Cutting planes from counting electrons and coupling spins: 7 electrons in 7 orbitals of O=CH···H···AlH₂ with H1 1.50 Å from C and 1.67 Å from Al

The reacting complex O=CH···H···AlH₂, with H1 1.50 Å from C and 1.67 Å from Al, in a straight line. Bond lengths in Å: C–O 1.19; C–H4 1.10. We keep 7 electrons in 7 localized ROHF/cc-pVDZ orbitals of the doublet, and freeze the other 24. Filled in the mean field: 1 = σ(C–H4), 2 = σ(C–H1–Al), 3 = π(C–O). Half filled: 4 = sp(C) − sp(Al). Empty: 5 = π*(C–O), 6 = σ*(C–H1–Al), 7 = σ*(C–H4).

H = Σ h_pq E_pq + ½ Σ (pq|rs)(E_pq E_rs − δ_qr E_ps), where E_pq = a_p†a_q + b_p†b_q, and a and b annihilate up and down electrons. Our bounds are for this finite model, defined by these rounded integrals, with h_pq = h_qp, (pq|rs) = (qp|rs) = (rs|pq) and all others zero. Repulsion integrals under 15 were replaced by their mean field. All energies are in millihartree.
h11 = −3132, h22 = −2559, h33 = −2695, h44 = −2362, h55 = −2552, h66 = −1711, h77 = −2191, h12 = −119, h14 = −95, h16 = −20, h17 = −298, h24 = −404, h26 = 171, h27 = 80, h35 = −215, h46 = −439, h47 = 74, h67 = 36
(11|11) = 698, (11|22) = 299, (11|33) = 354, (11|44) = 381, (11|55) = 456, (11|66) = 271, (11|77) = 620, (22|22) = 525, (22|33) = 256, (22|44) = 384, (22|55) = 306, (22|66) = 469, (22|77) = 289, (33|33) = 595, (33|44) = 336, (33|55) = 527, (33|66) = 239, (33|77) = 377, (44|44) = 399, (44|55) = 392, (44|66) = 346, (44|77) = 377, (55|55) = 564, (55|66) = 281, (55|77) = 457, (66|66) = 451, (66|77) = 265, (77|77) = 614
(14|14) = 41, (15|15) = 43, (17|17) = 132, (24|24) = 87, (26|26) = 107, (35|35) = 153, (45|45) = 25, (46|46) = 61, (47|47) = 41, (57|57) = 22
(11|14) = −33, (11|17) = 37, (11|24) = 104, (11|35) = 97, (11|46) = 104, (11|47) = 51, (22|12) = 22, (22|14) = 45, (22|17) = 38, (22|26) = −124, (22|35) = 49, (22|46) = 35, (22|47) = −22, (33|17) = 66, (33|24) = 76, (33|27) = −25, (33|35) = −100, (33|46) = 89, (33|47) = −46, (33|67) = −30, (44|12) = 21, (44|14) = 38, (44|16) = 20, (44|17) = 54, (44|24) = 66, (44|26) = −18, (44|27) = −15, (44|35) = 46, (44|46) = 73, (44|47) = −21, (55|12) = 15, (55|14) = 25, (55|16) = 21, (55|17) = 99, (55|24) = 104, (55|27) = −23, (55|46) = 112, (55|47) = −32, (55|67) = −24, (66|12) = 17, (66|14) = 38, (66|17) = 37, (66|26) = −114, (66|35) = 41, (66|46) = 24, (66|47) = −21, (77|14) = −35, (77|17) = 22, (77|24) = 103, (77|35) = 75, (77|46) = 105, (77|47) = 33
(12|14) = 21, (12|17) = 16, (13|15) = 23, (14|16) = 16, (14|17) = 39, (15|45) = 19, (15|57) = 25, (16|17) = 15, (17|24) = 25, (17|27) = −20, (17|35) = 31, (17|46) = 28, (17|47) = −40, (24|35) = 26, (24|46) = 58, (27|47) = 19, (35|46) = 19, (35|47) = 16, (47|67) = 17

How far can a lower bound on the energy E of the lowest doublet be raised by linear inequalities that can be derived by hand, with no new matrix conditions? The variational 2-RDM (two-electron reduced density matrix) lower bound, or bootstrap, is a semidefinite program. Its unknowns are the one- and two-body moments (expectation values), and it minimizes ⟨H⟩ under conditions that the true state meets. The moments that it finds, the minimizer, need not be those of any state. They can be taken real, and averaged over spin rotations and the changes of orbitals' signs that leave H unchanged. For an open shell, averaging over rotations makes the program smaller but the bound weaker. We start with the sum rules ⟨N⟩ = 7, ⟨E_pq N⟩ = 7⟨E_pq⟩ and ⟨S²⟩ = ¾, and with ⟨O†O⟩ ≥ 0 for every O that removes two electrons (the P condition), adds two (Q) or moves one (G). At each step we try several further conditions, and keep the cheapest that gains at least half as much as the best.

For orbital 1, say, α1 = a1†a1, β1 = b1†b1, α1′ = 1 − α1, n1 = E11, m1 = 2 − n1, q1 = n1 − 1, S1 is its spin, and z1, s1 and d1 project on zero, single and double occupation. A configuration lists the number of electrons in each orbital. The upper bound comes from a truncated configuration-interaction (CI) trial state, here CISD (up to two electrons moved from 2221000), at −11666.329. Its main configurations, with their weights rounded down, are 2221000 94.4%, 2201200 2.6%, 2121010 0.89%, 2021020 0.58%, 0221002 0.46%, 2211100 0.18%. We build several such states with the help of full CI, which is affordable here, and pick one with a small error. Full CI also guides the search, by showing how much is left to gain. Numbers are computed in floating point unless they are called proved. Proved bounds are rounded outwards. Unproved energies and gains can be off by 1 in their last digit, as we round them so that they add up. Working uses the printed numbers, an expectation value given without working uses the unrounded moments, and a 0 may be a small number rounded.

Step 1. P, Q and G give −11681.882, which leaves a gap of 15.553. We show a few of the moments, rounded, in units of 10⁻³. We mostly pick ones that differ a lot from the trial state's, or that a test below depends on.
moment | meaning | trial state | minimizer
d5 | π*(C–O) doubly occupied | 28 | 42
n5 | electrons in π*(C–O) | 60 | 91
z2 | σ(C–H1–Al) empty | 6 | 14
m2n6 | holes in σ(C–H1–Al) times electrons in σ*(C–H1–Al) | 33 | 54
S4·S5 | spin correlation of orbital 4 and π*(C–O) | 0 | 19
S4·S6 | spin correlation of orbital 4 and σ*(C–H1–Al) | −5 | −10
E53² | a pair from π(C–O) to π*(C–O) | −318 | −368
Against the trial state, the minimizer changes the terms of H that move no electrons by +25.15. Among the others, it saves most on moving a pair from π(C–O) to π*(C–O) (−7.56), then a pair from σ(C–H1–Al) to σ*(C–H1–Al) (−4.72), then an electron from σ(C–H1–Al) to σ*(C–H1–Al) (−3.80).

To find the numbered tests, we scan thousands of simple inequalities at the minimizer, and pick a few that it breaks, favouring short ones with a large estimated gain.

(1) X = α4 + α6 − α2′ takes integer values, so X(X − 1) ≥ 0.
⟨½X(X − 1)⟩ = ⟨α2′ − α2′α4 − α2′α6 + α4α6⟩ = 14 − 11 − 13 + 4 = −6, which is impossible. The trial state gives 0.2.

(2) The spin of orbital 4 can couple to π*(C–O) only while that holds one electron, and S4·S5 is −¾ in a singlet and ¼ in a triplet. So S4·S5 ≤ ¼ s5.
⟨¼ s5 − S4·S5⟩ = ¼(8) − 19 = −17, which is impossible. The trial state gives 0.9.

(3) Let T = S2 + S4 + S6, the spin of σ(C–H1–Al), orbital 4 and σ*(C–H1–Al), and X = s4 − s2 − s6. If just 4 is singly occupied, X = 1 and a spin is left over, so T² ≥ ¾. Otherwise X ≤ 0. So T² ≥ ¾X.
⟨T² − ¾X⟩ = ⟨(3/2) s2 + (3/2) s6 + 2 S2·S4 + 2 S2·S6 + 2 S4·S6⟩ = (3/2)(1) + (3/2)(2) + 2(−8) + 2(0) + 2(−10) = −31.5, which is impossible. The trial state gives 17.8. Mixing in 31.5/49.3 ≈ 64% of the trial state would repair it, so alone it can close at most that much of the gap.

A condition's cost is its number of Lagrange multipliers: one for an equation or inequality, and r(r + 1)/2 for each spin block with r rows, which makes 3724 for P, Q and G. Its gain is the rise in the bound when we add it and solve again.
condition | cost | gain
(1) alone | 1 | 1.427
(2) alone | 1 | 0.900
(3) alone | 1 | 0.623
(1), (2) and (3) | 3 | 2.095
(1) for every choice of orbitals | 35 | 1.683
(2) for every choice of orbitals | 42 | 1.279
(3) for every choice of orbitals | 105 | 0.737
We keep (1) alone, and the gap falls to 14.126.

Step 2. The unit is now 10⁻⁴.
moment | meaning | trial state | minimizer
z1 | σ(C–H4) empty | 62 | 112
m2n5 | holes in σ(C–H1–Al) times electrons in π*(C–O) | 7 | 372
S1·S4 | spin correlation of σ(C–H4) and orbital 4 | 0 | −46
S4·S5 | spin correlation of orbital 4 and π*(C–O) | 1 | 176
E53² | a pair from π(C–O) to π*(C–O) | −3182 | −3622

(4) The spin of σ(C–H4) can't pair fully with π(C–O), orbital 4 and σ*(C–H1–Al) at once. They have spin j ≤ 3/2, and its product with a spin ½ is at least −(j + 1)/2. So S1·(S3 + S4 + S6) ≥ −(5/4) s1.
⟨(5/4) s1 + S1·S3 + S1·S4 + S1·S6⟩ = (5/4)(19) + (−12) + (−46) + (−19) ≈ −53, which is impossible. The trial state gives 40. So alone it can close at most 53/93 ≈ 57% of the gap.

(5) While π*(C–O) holds one electron, the other orbitals have spin 0 or 1, to make ½ in all. Then S5·S = ½(S² + S5² − (S − S5)²) is ¾ or −¼. So S5·S ≤ ¾ s5.
⟨S5·S⟩ = ⟨¾ s5 + S1·S5 + S2·S5 + S3·S5 + S4·S5 + S5·S6 + S5·S7⟩ = ¾(68) + 4 + (−17) + (−42) + 176 + (−16) + (−2) = 154
⟨¾ s5 − S5·S⟩ = ¾(68) − 154 = −103, which is impossible. The trial state gives 28.2. So alone it can close at most 103/131.2 ≈ 79% of the gap.

(6) W = S5·S6 − 3 S4·S5 vanishes unless π*(C–O) has an unpaired electron. If only orbital 6 has one too, W ≥ −¾, and if only 4 has, W ≥ −¾. If both have, W is −½ in the quartet and ½ ± ½√13 in the doublets. So, rounding down, W ≥ −(11/8) s5.
⟨(11/8) s5 + S5·S6 − 3 S4·S5⟩ = (11/8)(68) + (−16) − 3(176) = −450.5, which is impossible. The trial state gives 51.

A triangle inequality says that the probabilities of an occupation pattern on three spin orbitals and of its opposite have a nonnegative sum.
condition | cost | gain
(4) alone | 1 | 0.091
(5) alone | 1 | 0.293
(6) alone | 1 | 0.586
(2) alone | 1 | 0.668
(4), (5) and (6) | 3 | 0.658
(5) for every choice of orbitals | 7 | 0.293
(2) for every choice of orbitals | 42 | 0.739
(6) for every choice of orbitals | 210 | 0.726
all triangle inequalities | 728 | 0.899
We keep (2) alone, and the gap falls to 13.458.

Step 3.
moment | meaning | trial state | minimizer
z1 | σ(C–H4) empty | 62 | 111
m2n5 | holes in σ(C–H1–Al) times electrons in π*(C–O) | 7 | 362
m3q4 | holes in π(C–O) times excess electrons in orbital 4 | 1 | 218
q4n5 | excess electrons in orbital 4 times electrons in π*(C–O) | −10 | 134
E62² | a pair from σ(C–H1–Al) to σ*(C–H1–Al) | −1491 | −2047

(7) An orbital that is empty or doubly occupied acts as a spin ½ (Anderson's pseudospin), which adding a pair flips. W = ¼[(n4 − 1)(n5 − 1) + (E45² + E54²)] is a product of the pseudospins of orbital 4 and π*(C–O). It is ¼ or −¾ if neither is singly occupied, and otherwise 0. So W ≤ ¼(1 − s4).
⟨¼(1 − s4) − W⟩ = ⟨¼ + ¼ q4 − ¼ s4 − ¼ q4n5 − ½ E54²⟩ = 2500 + ¼(−72) − ¼(9876) − ¼(134) − ½(11) = −26, which is impossible. The trial state gives 10.4. So alone it can close at most 26/36.4 ≈ 71% of the gap.

(8) X = α4 + β4 + α5 − α3′ − β3′ takes integer values, so X(X − 1) ≥ 0.
⟨½X(X − 1)⟩ = ⟨α3′ + β3′ + α3′β3′ − α3′α4 − β3′α4 − α3′β4 − β3′β4 − α3′α5 − β3′α5 + α4β4 + α4α5 + β4α5⟩ = 383 + 383 + 349 − 230 − 262 − 262 − 230 − 383 − 355 + 26 + 249 + 238 = −94, which is impossible. The trial state gives 24.3. So alone it can close at most 94/118.3 ≈ 79% of the gap.

(9) The spin of σ(C–H4) can't pair fully with orbital 4, σ*(C–H1–Al) and σ*(C–H4) at once. They have spin j ≤ 3/2. So S1·(S4 + S6 + S7) ≥ −(5/4) s1.
⟨(5/4) s1 + S1·S4 + S1·S6 + S1·S7⟩ = (5/4)(19) + (−30) + (−18) + (−9) ≈ −33, which is impossible. The trial state gives 30. So alone it can close at most 33/63 ≈ 52% of the gap.

condition | cost | gain
(7) alone | 1 | 0.038
(8) alone | 1 | 0.298
(9) alone | 1 | 0.056
(7) for every choice of orbitals | 42 | 0.038
(8) for every choice of orbitals | 105 | 0.298
(6) for every choice of orbitals | 210 | 0.061
all triangle inequalities | 728 | 0.375
The last addition has cut the gain of (6) for every choice of orbitals from 0.726 to 0.061. We keep (8) alone, and the gap falls to 13.160.

Step 4.
moment | meaning | trial state | minimizer
z1 | σ(C–H4) empty | 62 | 111
m2n5 | holes in σ(C–H1–Al) times electrons in π*(C–O) | 7 | 292
m3n5 | holes in π(C–O) times electrons in π*(C–O) | 1111 | 1464
S3·S4 | spin correlation of π(C–O) and orbital 4 | −1 | 54
E62² | a pair from σ(C–H1–Al) to σ*(C–H1–Al) | −1491 | −2029
Against the trial state, the minimizer changes the terms of H that move no electrons by +22.12. Among the others, it saves most on moving a pair from σ(C–H1–Al) to σ*(C–H1–Al) (−5.76), then a pair from π(C–O) to π*(C–O) (−5.47), then a pair from σ(C–H4) to σ*(C–H4) (−2.77).

(10) X = β4 + α5 − α3′ takes integer values, so X(X − 1) ≥ 0.
⟨½X(X − 1)⟩ = ⟨α3′ − α3′β4 − α3′α5 + β4α5⟩ = 381 − 222 − 381 + 191 = −31, which is impossible. The trial state gives 3.4.

(11) While σ(C–H4) holds one electron, the other orbitals have spin 0 or 1, to make ½ in all. Then S1·S = ½(S² + S1² − (S − S1)²) is ¾ or −¼. So S1·S ≥ −¼ s1.
⟨S1·S⟩ = ⟨¾ s1 + S1·S2 + S1·S3 + S1·S4 + S1·S5 + S1·S6 + S1·S7⟩ = ¾(20) + (−5) + (−14) + (−28) + 5 + (−22) + (−9) = −58
⟨¼ s1 + S1·S⟩ = ¼(20) + (−58) = −53, which is impossible. The trial state gives 19.4. So alone it can close at most 53/72.4 ≈ 73% of the gap.

(12) Let T = S3 + S5, the spin of π(C–O) and π*(C–O), and R = S − T. They must couple to spin ½, so T·S = ½(S² + T² − R²) is 0 if T² = 0, and otherwise has these ranges: T² = ¾, −¼ to ¾; T² = 2, −½ to 1. So T² − T·S ≥ 0.
⟨T·R⟩ = ⟨S1·S3 + S2·S3 + S3·S4 + S3·S6 + S3·S7 + S1·S5 + S2·S5 + S4·S5 + S5·S6 + S5·S7⟩ = −14 + 16 + 54 + 26 + 10 + 5 + (−9) + 16 + (−5) + (−3) = 96
With T·S = T² + T·R, ⟨T² − T·S⟩ = ⟨−T·R⟩ = −96, which is impossible. The trial state gives 0.2.

condition | cost | gain
(10) alone | 1 | 0.074
(11) alone | 1 | 0.074
(12) alone | 1 | 0.228
(10), (11) and (12) | 3 | 0.238
(11) for every choice of orbitals | 7 | 0.093
(12) for every choice of orbitals | 21 | 0.229
(10) for every choice of orbitals | 105 | 0.098
(6) for every choice of orbitals | 210 | 0.061
all triangle inequalities | 728 | 0.119
We keep (12) alone, and the gap falls to 12.932.

In one more step we solve with 4 conditions, but the one that we would keep narrows the gap by under 1%. We stop without it.

Erdahl's T1 condition is ⟨O†O + OO†⟩ ≥ 0 for any sum O of products of three annihilators. The three-body terms cancel. T2 is like T1, but for products of a creator followed by two annihilators. T2′ extends T2 by letting each of its two squares add its own single annihilators, on any of the same orbitals, to O.
These four additions cost 4, and close 17% of the gap. Leaving out each addition in turn would lose 0.396, 0.650, 0.303 and 0.228. For comparison, P, Q and G would leave 6.252 with all of T1 at a cost of 6958, or 2.884 with all of T2′ at a cost of 74781. On top of all of T2′, our inequalities would add next to nothing.

For the member of the multiplet with Sz = S, which S₊ annihilates, instead of the average over rotations, P, Q and G alone would cost 10675 and leave an energy gap of 9.292.

For the conditions that we kept, the Lagrange multipliers write H as a constant plus terms with nonnegative expectation values (a sum-of-squares certificate, too long to print). Rounding them and the trial state, checking in exact arithmetic and rounding the result outwards proves −11679.262 ≤ E ≤ −11666.328.
Evaluating the certificate in the trial state shows where the remaining gap is, rounded so as to add up: 1.661 in P, 1.413 in Q, 9.628 in G, 0.063 in (1), 0.043 in (2), 0.123 in (8) and 0.001 in (12). Full CI gives −11668.896, so 2.567 of the gap is the trial state's own error.